Single positivity conditions for spinless fermions on a sawtooth ring of three triangles

The c are fermion operators, and n = c†c. There are N particles. Enclose the lowest eigenvalue E₀ of
  (a) H = 6n₁n₂ + 3n₁n₃ + 3n₁n₅ + 6n₁n₆ + 6n₂n₃ + 6n₃n₄ + 3n₃n₅ + 6n₄n₅ + 6n₅n₆ − (c†₁c₂ − c†₁c₃ − c†₁c₅ + c†₁c₆ + c†₂c₃ + c†₃c₄ − c†₃c₅ + c†₄c₅ + c†₅c₆ + h.c.); N = 2
  (b) H = 6n₁n₂ + 3n₁n₃ + 3n₁n₅ + 6n₁n₆ + 6n₂n₃ + 6n₃n₄ + 3n₃n₅ + 6n₄n₅ + 6n₅n₆ − (c†₁c₂ + c†₁c₃ + c†₁c₅ + c†₁c₆ + c†₂c₃ + c†₃c₄ + c†₃c₅ + c†₄c₅ + c†₅c₆ + h.c.); N = 4

Bounds are rounded outwards (lower ones down, upper ones up). Percentages come from the rounded numbers as printed.

(a) H is unchanged by complex conjugation and the site permutations (1 3 5)(2 4 6) and (1 3)(4 6). Average the ground state over the group that these generate, and write ≃ between operators that then have equal means. Then H ≃ −12c†₁c₂ + 6c†₁c₃ + 36n₁n₂ + 9n₁n₃. The aim is to write this as a constant plus positive multiples of operators P with ⟨P⟩ ≥ 0. Below, |A|² is A†A. The standard conditions D, Q and G are A†A for A made of cc, c†c† and c†c, while T1 and T2 are A†A + AA† for ccc and c†cc.

With inequalities on single sites and bonds, the operators are
  P₁ = 2 − Σn ≃ 2 − 3n₁ − 3n₂ (mean 0)
  P₂ = n₁n₂ (D)
  P₃ = |n₁(1 − n₂) − c†₁c₂|² = n₁ + n₂ − 2n₁n₂ − (c†₁c₂ + h.c.) ≃ n₁ + n₂ − 2c†₁c₂ − 2n₁n₂
  P₄ = |n₁(1 − n₂) − 2c†₁c₂|² = n₁ + 4n₂ − 5n₁n₂ − (2c†₁c₂ + h.c.) ≃ n₁ + 4n₂ − 4c†₁c₂ − 5n₁n₂
  P₅ = n₁n₃ (D)
  P₆ = |n₁(1 − n₃) + c†₁c₃|² = n₁ + n₃ − 2n₁n₃ + (c†₁c₃ + h.c.) ≃ 2n₁ + 2c†₁c₃ − 2n₁n₃
Then 3H ≃ 10P₁ + 150P₂ + 6P₃ + 6P₄ + 45P₅ + 9P₆ − 20, so E₀ ≥ −20/3 ≥ −6.6667.

Allowing triangles too, the new operators are
  P₇ = |c₁ − c₂ + c₃|² = n₁ + n₂ + n₃ − (c†₁c₂ − c†₁c₃ + c†₂c₃ + h.c.) ≃ 2n₁ + n₂ − 4c†₁c₂ + 2c†₁c₃
  P₈ = n₁n₂n₃ + (1 − n₁)(1 − n₂)(1 − n₃) = 1 − n₁ − n₂ − n₃ + n₁n₂ + n₁n₃ + n₂n₃ ≃ 1 − 2n₁ − n₂ + 2n₁n₂ + n₁n₃ (T1)
Then H ≃ 30P₂ + 6P₅ + 3P₇ + 3P₈ − 3, so E₀ ≥ −3.

For an upper bound, take the state (unnormalized; a ket lists its sites' occupations, and its own creation operators stand in the order of those sites):
  |110000⟩ + |101000⟩ + 6|100100⟩ + 2|100010⟩ + |100001⟩ + 6|010100⟩ + 6|010010⟩ + 2|010001⟩ + |001010⟩ − |001001⟩ − 4|000101⟩ − |000011⟩ on sites 1, 2, 3, 4, 5 and 6, with ⟨c†₁c₂⟩ = 25/69, ⟨c†₁c₃⟩ = ⟨n₁n₂⟩ = ⟨n₁n₃⟩ = ⟨n₁n₆⟩ = ⟨n₃n₅⟩ = ⟨n₅n₆⟩ = 1/138, ⟨c†₁c₅⟩ = −4/69, ⟨c†₁c₆⟩ = 25/138, ⟨c†₂c₃⟩ = 5/138, ⟨c†₃c₄⟩ = 5/69, ⟨c†₃c₅⟩ = 1/46, ⟨c†₄c₅⟩ = 26/69, ⟨c†₅c₆⟩ = 13/138, ⟨n₁n₅⟩ = 2/69, ⟨n₂n₃⟩ = ⟨n₃n₄⟩ = ⟨n₄n₅⟩ = 0
This gives −2·(25/69) + 2·(1/138) + 2·(−4/69) − 2·(25/138) − 2·(5/138) − 2·(5/69) + 2·(1/46) − 2·(26/69) − 2·(13/138) = −53/23 from the hopping and 24·(1/138) + 3·(2/69) = 6/23 from the interaction. So ⟨H⟩ = −47/23 ≤ −2.0434.

Hence −3 ≤ E₀ ≤ −2.0434, a gap of 42% of the energy that the trial state gains by hopping (2.304). Numerically (uncertified) E₀ ≈ −2.0907, so the lower bound has 95% of the slack.

(b) Average as before. Then H ≃ −12c†₁c₂ − 6c†₁c₃ + 36n₁n₂ + 9n₁n₃.

With inequalities on single sites and bonds, the operators are
  P₁ = Σn − 4 ≃ −4 + 3n₁ + 3n₂ (mean 0)
  P₂ = (1 − n₁)(1 − n₂) = 1 − n₁ − n₂ + n₁n₂ (Q)
  P₃ = |2n₁(1 − n₂) − c†₁c₂|² = 4n₁ + n₂ − 5n₁n₂ − (2c†₁c₂ + h.c.) ≃ 4n₁ + n₂ − 4c†₁c₂ − 5n₁n₂
  P₄ = n₁n₃ (D)
  P₅ = (1 − n₁)(1 − n₃) = 1 − n₁ − n₃ + n₁n₃ ≃ 1 − 2n₁ + n₁n₃ (Q)
  P₆ = |n₁(1 − n₃) − c†₁c₃|² = n₁ + n₃ − 2n₁n₃ − (c†₁c₃ + h.c.) ≃ 2n₁ − 2c†₁c₃ − 2n₁n₃
Then 2H ≃ 32P₁ + 102P₂ + 6P₃ + 15P₄ + 15P₅ + 6P₆ + 11, so E₀ ≥ 11/2 = 5.5.

Allowing triangles too, the new operators are
  P₇ = |5n₁(1 − n₂) − c†₁c₂|² = 25n₁ + n₂ − 26n₁n₂ − (5c†₁c₂ + h.c.) ≃ 25n₁ + n₂ − 10c†₁c₂ − 26n₁n₂
  P₈ = |c†₁ + 2c†₂ + c†₃|² = 6 − n₁ − 4n₂ − n₃ − (2c†₁c₂ + c†₁c₃ + 2c†₂c₃ + h.c.) ≃ 6 − 2n₁ − 4n₂ − 8c†₁c₂ − 2c†₁c₃
  P₉ = n₁n₂n₃ + (1 − n₁)(1 − n₂)(1 − n₃) = 1 − n₁ − n₂ − n₃ + n₁n₂ + n₁n₃ + n₂n₃ ≃ 1 − 2n₁ − n₂ + 2n₁n₂ + n₁n₃ (T1)
  P₁₀ = |c†₁ + c†₃ + c†₅|² = 3 − n₁ − n₃ − n₅ − (c†₁c₃ + c†₁c₅ + c†₃c₅ + h.c.) ≃ 3 − 3n₁ − 6c†₁c₃
Then 81H ≃ 1091P₁ + 2238P₂ + 30P₇ + 84P₈ + 729P₉ + 53P₁₀ + 734, so E₀ ≥ 734/81 ≥ 9.0617.

For an upper bound, take the state:
  |111100⟩ + |111001⟩ + 7|110101⟩ + |110011⟩ + |100111⟩ − |011110⟩ − 7|011101⟩ + 7|010111⟩ + |001111⟩ on sites 1, 2, 3, 4, 5 and 6, with ⟨c†₁c₂⟩ = ⟨c†₁c₆⟩ = ⟨c†₂c₃⟩ = ⟨c†₃c₄⟩ = ⟨c†₄c₅⟩ = ⟨c†₅c₆⟩ = 7/153, ⟨c†₁c₃⟩ = ⟨c†₁c₅⟩ = ⟨c†₃c₅⟩ = 50/153, ⟨n₁n₂⟩ = ⟨n₁n₆⟩ = ⟨n₂n₃⟩ = ⟨n₃n₄⟩ = ⟨n₄n₅⟩ = ⟨n₅n₆⟩ = 52/153, ⟨n₁n₃⟩ = ⟨n₁n₅⟩ = ⟨n₃n₅⟩ = 2/153
This gives −12·(7/153) − 6·(50/153) = −128/51 from the hopping and 36·(52/153) + 9·(2/153) = 210/17 from the interaction. So ⟨H⟩ = 502/51 ≤ 9.8432.

Hence 9.0617 ≤ E₀ ≤ 9.8432, a gap of 31% of the energy that the trial state gains by hopping (2.510). Numerically E₀ ≈ 9.8004, so the lower bound has 95% of the slack.